TM gap above band 6 of a rectangular photonic crystal of round rods, with plane group p2gg

Light in the plane of an infinite crystal obeys −∇²E = (2πν)² εE, for the field perpendicular to the plane, where ν is 1 over the vacuum wavelength. The cell is spanned by perpendicular vectors of lengths 1 and 1.5. With centres in fractional coordinates, ε = 12 in discs of radius 0.14 centred at (0.2, 3/4), (0.3, 1/4), (0.7, 3/4) and (0.8, 1/4); ε = 12 in discs of radius 0.09 centred at (0, 0) and (1/2, 1/2); and ε = 1 elsewhere. Bound max ν₆(k) and min ν₇(k) over the Brillouin zone.

Bounds, including that on |k|, are rounded outwards (lower ones down, upper ones up). So are the percentages that bound gap/midgap, which come from the printed bounds on ν.

Wave vectors are listed in the reciprocal basis, so exp(2πi G·r) is periodic for integers G = (h, j), and |G|² = h² + (4/9)j². The discs fill f = 4×π×0.14²/1.5 ≈ 0.1642 and 2×π×0.09²/1.5 ≈ 0.03393 of the cell. So ε has mean 3.179 and Fourier coefficients 11 × Σ f F S, where F = 2J₁(x)/x at x = 2π|G| × radius, and S is the mean of exp(−2πi G·r) over the centres. These are the first few, with each entry calculated from unrounded values:

G | G² | x | F | S | coefficient
(0, 1) | 4/9 | 0.59, 0.38 | 0.958, 0.982 | 0, 0 | 0
(1, 0) | 1 | 0.88, 0.57 | 0.906, 0.961 | 0, 0 | 0
(1, 1) | 13/9 | 1.06, 0.68 | 0.867, 0.943 | 0, 1 | 0.352
(0, 2) | 16/9 | 1.17, 0.75 | 0.838, 0.931 | −1, 1 | −1.166
(1, 2) | 25/9 | 1.47, 0.94 | 0.754, 0.893 | 0, 0 | 0
(2, 0) | 4 | 1.76, 1.13 | 0.660, 0.848 | −0.809, 1 | −0.648
(0, 3) | 4 | 1.76, 1.13 | 0.660, 0.848 | 0, 0 | 0

Write [g] for a function's matrix in the kept plane waves. Ritz's method, with [ε], gives upper bounds. By Cauchy–Schwarz, multiplication by a positive g is at least the operator that is [1/g]⁻¹ on those waves and 0 on the rest. Apply that to g = c − ε, with a constant c > 12. The omitted waves then decouple and see ε = c. So replacing [ε] by c − [1/g]⁻¹ gives lower bounds, so long as each omitted wave has |k + G|² ≥ cν².

Symmetry and time reversal leave 1/4 of the zone, a quadrilateral with corners Γ = (0, 0), Y = (0, 1/2), X = (1/2, 0) and S = (1/2, 1/2). There |k| ≤ 0.601, so c = (least omitted |G| − 0.601)²/0.76², rounded down, serves up to ν = 0.76. Where a coarse search puts the edges:

waves | next G² | c | ν₆ at Γ | ν₇ at Γ | time
15 | 4 | 3.38 | ≤ 0.623, no lower bound | ≤ 0.728, no lower bound | 3 ms
47 | 97/9 | 12.4 | [0.417, 0.572] | [0.449, 0.681] | 8 ms
133 | 256/9 | 38.7 | [0.5438, 0.5535] | [0.641, 0.655] | 27 ms
349 | 676/9 | 112 | [0.5504, 0.5526] | [0.6502, 0.6526] | 0.2 s

With 349 waves, the symmetry points and corners have:

k | vacuum ν² | ν₆ | ν₇
Γ | 0, 4/9 (×2), 1 (×2), 13/9 (×4) | [0.550, 0.553] | [0.650, 0.653]
Y | 1/9 (×2), 1 (×2), 10/9 (×4) | [0.502, 0.505] | [0.676, 0.680]
X | 1/4 (×2), 25/36 (×4), 73/36 (×4) | [0.502, 0.505] | [0.711, 0.714]
S | 13/36 (×4), 5/4 (×4) | [0.520, 0.523] | [0.703, 0.706]

The quadratic form is convex in k. So on a triangle, the top Ritz value in the centre's six lowest states is greatest at a corner, and bounds ν₆ from above. Five triangles give ν₆ ≤ 0.5700:

corners | its ν there
Γ, Y, (1/4, 1/4) | 0.5700, 0.5212, 0.5439
Γ, (1/4, 0), (1/4, 1/4) | 0.5632, 0.5466, 0.5423
(1/4, 0), X, (1/4, 1/4) | 0.5457, 0.5176, 0.5480
(1/4, 1/4), Y, S | 0.5423, 0.5234, 0.5484
(1/4, 1/4), X, S | 0.5467, 0.5212, 0.5469

For ν₇, take the lower-bound form, replace it by its tangent in k at the centre, and add a large penalty, of rank six, on its own six lowest states there. The least eigenvalue is then at most ν₇², and concave in k, so it's least at a corner. Five triangles give ν₇ ≥ 0.6312:

corners | its ν there
Γ, Y, (1/4, 1/4) | 0.6354, 0.6631, 0.6643
Γ, (1/4, 0), (1/4, 1/4) | 0.6312, 0.6699, 0.6724
(1/4, 0), X, (1/4, 1/4) | 0.6708, 0.6989, 0.6727
(1/4, 1/4), Y, S | 0.6749, 0.6436, 0.6745
(1/4, 1/4), X, S | 0.6698, 0.6963, 0.6838

Now bisect the worst cell repeatedly, each half keeping its parent's bound if that is better.

triangles | max ν₆ ≤ | min ν₇ ≥ | gap/midgap ≥ | time
2 + 2 | 0.5953 | 0.5874 | not proved | 0.2 s
5 + 5 | 0.5700 | 0.6312 | 10.1% | 0.5 s
20 + 20 | 0.5527 | 0.6499 | 16.1% | 2.2 s
20 + 80 | 0.5527 | 0.6502 | 16.2% | 7.5 s

So 0.5527 < ν < 0.6502 has no TM mode. Conversely ν₆ ≥ 0.5504 at Γ and ν₇ ≤ 0.6526 there too, which encloses both edges and limits the ratio to 17.0%. Before rounding, the cutoff's uncertainty in those two levels makes up nearly all of the enclosures' combined width. Those two Ritz states hold 91% and 70% of their electric energy where ε = 12.

TE modes fill this gap: band 3 runs from below 0.516 at S to above 0.715 at Y.

With 147 waves and other sizes:

radius | max ν₆ | min ν₇
0.125, 0.075 | [0.588, 0.607] | [0.696, 0.715]
0.135, 0.085 | [0.555, 0.570] | [0.655, 0.674]
0.145, 0.095 | [0.526, 0.539] | [0.617, 0.635]
0.155, 0.105 | [0.502, 0.513] | [0.581, 0.599]

Raising ε anywhere lowers every frequency, so 0.57 < ν < 0.617 stays free of TM modes even if each radius errs independently by up to 0.005.